Whole electrons as constraints: triplet SiP⁺ as its bond stretches, (6e, 7o)

The bond length is set to r = 2.08, 4.2, 5.2 and 6.7 Å. At each point H is the Coulomb Hamiltonian of 6 electrons in the 7 active orbitals of a ³A₂ CASSCF/def2-SVP solution, with 11 inner orbitals (7 a₁, 2 b₁, 2 b₂) kept full. This finite model is defined by its integrals in double precision, and its lower bounds say nothing about the continuum.

The active orbitals are rotated to diagonalize their Löwdin population on one side of the bond, A (Si), assigned to A if that exceeds ½, and made natural within each side. At 6.7 Å, A has orbitals 1, 2, 3 and 4 of these (C2v labels):
1 (a₁): Si 3sσ
2 (a₁): Si 3pσ
3 (b₁): Si 3pπ
4 (b₂): Si 3pπ
5 (b₁): P 3pπ
6 (b₂): P 3pπ
7 (a₁): P 3pσ

E(r) is H's lowest triplet eigenvalue, in millihartree (mEh) from −629.157 hartree, and the stretching energy is E(6.7 Å) − E(2.08 Å). Do the density-matrix lower bounds share out fractions of an electron, and what does it buy to forbid that?

Energy bounds are rounded outwards (lower ones down, upper ones up). The gaps and percentages that follow come from the printed numbers.

⟨H⟩ is linear in the one- and two-electron density matrices (the moments), so its minimum under conditions that every state obeys is a lower bound, here certified in interval arithmetic. The minimizing moments are called the optimum. With annihilators a, occupations n = a†a and their total N, ⟨B†B⟩ ≥ 0 for any linear combination B of monomials aa (D), a†a† (Q) or a†a (G). For aaa (T1) or a†aa (T2), the three-electron terms cancel in ⟨B†B + BB†⟩ ≥ 0. With S_z = S = 1, the sum rules are ⟨X(N↑ − 4)⟩ = ⟨X(N↓ − 2)⟩ = ⟨XS₊⟩ = 0 for X = 1 or a†a.

A count K, meaning a sum of occupations with integer coefficients, has integer eigenvalues, so ⟨(K − j)(K − j − 1)⟩ ≥ 0 for every whole j. This cut is linear in the moments. It says that if ⟨K⟩ has the fractional part f, then K's variance is at least f(1 − f), where G only asks for 0.

Full CI gives a numerically exact trial state Ψ, and a stretching energy of 64.045 mEh. Each lower bound below is followed by its gap to the trial energy, as a share of that. N_A counts the active electrons on A, and is listed by its mean and variance (rounded and uncertified). A ! marks a variance that no state could have.
r | E ≤ | N_A in Ψ | E ≥ by DQG | its N_A | E ≥ by DQG+T1+T2 | its N_A
2.08 Å | 0.027 | 3.130, 0.562 | −6.25 (9.8%) | 3.135, 0.526 | −0.088 (0.18%) | 3.131, 0.561
4.2 Å | 60.021 | 3.022, 0.028 | 54.20 (9.1%) | 3.085, 0.026 ! | 60.000 (0.033%) | 3.023, 0.028
5.2 Å | 63.325 | 3.002, 0.002 | 55.16 (13%) | 3.115, 0.003 ! | 63.316 (0.014%) | 3.002, 0.002
6.7 Å | 64.072 | 3.000, 0.000 | 53.33 (17%) | 3.146, 0.002 ! | 64.020 (0.081%) | 3.007, 0.001 !
So at 6.7 Å, DQG and DQG+T1+T2 share the charge between the sides as no state or mixture of states could.

At 6.7 Å, Ψ has the leading weights |2100111⟩ 0.961, |0120111⟩ 0.017, |0102111⟩ 0.017, |1020111⟩ 0.0019 (digits are occupations), and the mean occupations 1.93, 1.00, 0.04, 0.04, 1.00, 1.00, 1.00. The DQG optimum has 1.90, 1.02, 0.12, 0.12, 0.94, 0.94, 0.98. A search over coefficients 0 and ±1 now adds, at first one at a time, cuts that are violated by over 0.001 (n with no arrow counts both spins). Each line describes the optimum under the cuts above it, only the first few are shown, and a sum marked ≈ was taken before rounding. From DQG, each line's cut is the best of up to six tried, except an opening one for N_A.

From DQG, where E ≥ 53.33:
K = N_A = n₁ + n₂ + n₃ + n₄ has the mean 1.896 + 1.017 + 0.117 + 0.117 ≈ 3.146 and, from its terms' variances and covariances, the variance 0.192 + 0.020 + 0.156 + 0.156 + 2(0.033 − 0.120 − 0.120 − 0.027 − 0.027 + 0.000) ≈ 0.002, below 0.146×0.854 = 0.125 (in Ψ, 3.000 and 0.000). Imposing ⟨(K − 3)(K − 4)⟩ ≥ 0 gives E ≥ 59.91, with 61% of the gap closed.
K = n₁↑ + n₂↓ − n₁↓ has the mean 0.717 and the variance 0.173, below 0.717×0.283 = 0.203 (in Ψ, 0.745 and 0.196). Imposing ⟨K(K − 1)⟩ ≥ 0 gives E ≥ 60.19, with 64% of the gap closed so far.
K = n₁↓ + n₂↑ + n₇ − n₁↑ has the mean 1.267 and the variance 0.184, below 0.267×0.733 = 0.196 (in Ψ, 1.251 and 0.190). Imposing ⟨(K − 1)(K − 2)⟩ ≥ 0 gains next to nothing.
K = n₁↓ + n₂↑ + n₅ + n₆ − n₁↑ − n₇ has the mean 1.267 and the variance 0.177, below 0.267×0.733 = 0.196 (in Ψ, 1.251 and 0.190). Imposing ⟨(K − 1)(K − 2)⟩ ≥ 0 gives E ≥ 60.26, with 65% of the gap closed so far.

From DQG+T1+T2, where E ≥ 64.020:
K = N_A = n₁ + n₂ + n₃ + n₄ has the mean 3.0073 and the variance 0.0006, below 0.0073×0.9927 = 0.0072 (in Ψ, 3.0000 and 0.0000). Imposing ⟨(K − 3)(K − 4)⟩ ≥ 0 gives E ≥ 64.067, with 90% of the gap closed.

At 4.2 Å, the orbitals are 1 [Si 3sσ, a₁], 2 [Si 3pσ, a₁], 3 [Si 3pπ, b₁], 4 [Si 3pπ, b₂], 5 [P 3pπ, b₁], 6 [P 3pπ, b₂] and 7 [P 3pσ, a₁], with the first 4 on A. Ψ has the leading weights |2100111⟩ 0.933, |2200110⟩ 0.024, |0120111⟩ 0.017, |0102111⟩ 0.017, and the mean occupations 1.93, 1.02, 0.04, 0.04, 1.00, 1.00, 0.98. The DQG optimum has 1.90, 1.02, 0.08, 0.08, 0.98, 0.98, 0.96.

From DQG, where E ≥ 54.20:
K = N_A = n₁ + n₂ + n₃ + n₄ has the mean 1.900 + 1.024 + 0.080 + 0.080 ≈ 3.085 and, from its terms' variances and covariances, the variance 0.185 + 0.038 + 0.127 + 0.127 + 2(0.018 − 0.107 − 0.107 − 0.016 − 0.016 + 0.004) ≈ 0.026, below 0.085×0.915 = 0.078 (in Ψ, 3.022 and 0.028). Imposing ⟨(K − 3)(K − 4)⟩ ≥ 0 gives E ≥ 55.30, with 19% of the gap closed.
K = n₁↓ + n₂↑ + n₃↑ + n₄↑ + n₅↑ + n₆↑ + n₇↑ − n₁↑ − n₂↓ − n₃↓ − n₄↓ has the mean 2.274 and the variance 0.154, below 0.274×0.726 = 0.199 (in Ψ, 2.252 and 0.199). Imposing ⟨(K − 2)(K − 3)⟩ ≥ 0 gives E ≥ 55.50, with 22% of the gap closed so far.
K = n₁↓ + n₂ + n₃↓ + n₇ − n₃↑ − n₅ − n₆ has the mean 0.942 and the variance 0.029, below 0.942×0.058 = 0.055 (in Ψ, 0.960 and 0.042). Imposing ⟨K(K − 1)⟩ ≥ 0 gains next to nothing.
K = n₁ + n₃ + n₄ has the mean 2.0240 and the variance 0.0138, below 0.0240×0.9760 = 0.0234 (in Ψ, 2.0054 and 0.0064). Imposing ⟨(K − 2)(K − 3)⟩ ≥ 0 gives E ≥ 55.67, with 25% of the gap closed so far.
K = n₁↓ + n₂↑ − n₁↑ has the mean 0.288 and the variance 0.193, below 0.288×0.712 = 0.205 (in Ψ, 0.270 and 0.200). Imposing ⟨K(K − 1)⟩ ≥ 0 gives E ≥ 55.77, with 27% of the gap closed so far.

The lower bounds after up to 103 such cuts each (at most 12 a round), with the share of each gap that the cut for N_A alone closes, and that all of them close (– if the search found none violated by over 0.001 at the start, or there was no gap):
r | DQG and cuts | N_A alone | all cuts | DQG+T1+T2 and cuts | N_A alone | all cuts
2.08 Å | −6.18 (9.7%) | – | 1.1% | −0.088 (0.18%) | – | –
4.2 Å | 55.86 (6.5%) | 19% (E ≥ 55.30) | 29% | 60.000 (0.033%) | – | –
5.2 Å | 59.64 (5.8%) | 48% (E ≥ 59.11) | 55% | 63.316 (0.014%) | – | –
6.7 Å | 60.53 (5.5%) | 61% (E ≥ 59.91) | 67% | 64.067 (0.0078%) | 90% (E ≥ 64.067) | 90%

At 6.7 Å, DQG with cuts (12 s, the whole search included) is still looser than DQG+T1+T2 without (3.0 s). In this orbital space the stretching energy is at least 53.33 − 0.027 = 53.303 mEh by DQG, and at least 64.067 − 0.027 = 64.04 by DQG+T1+T2 and cuts.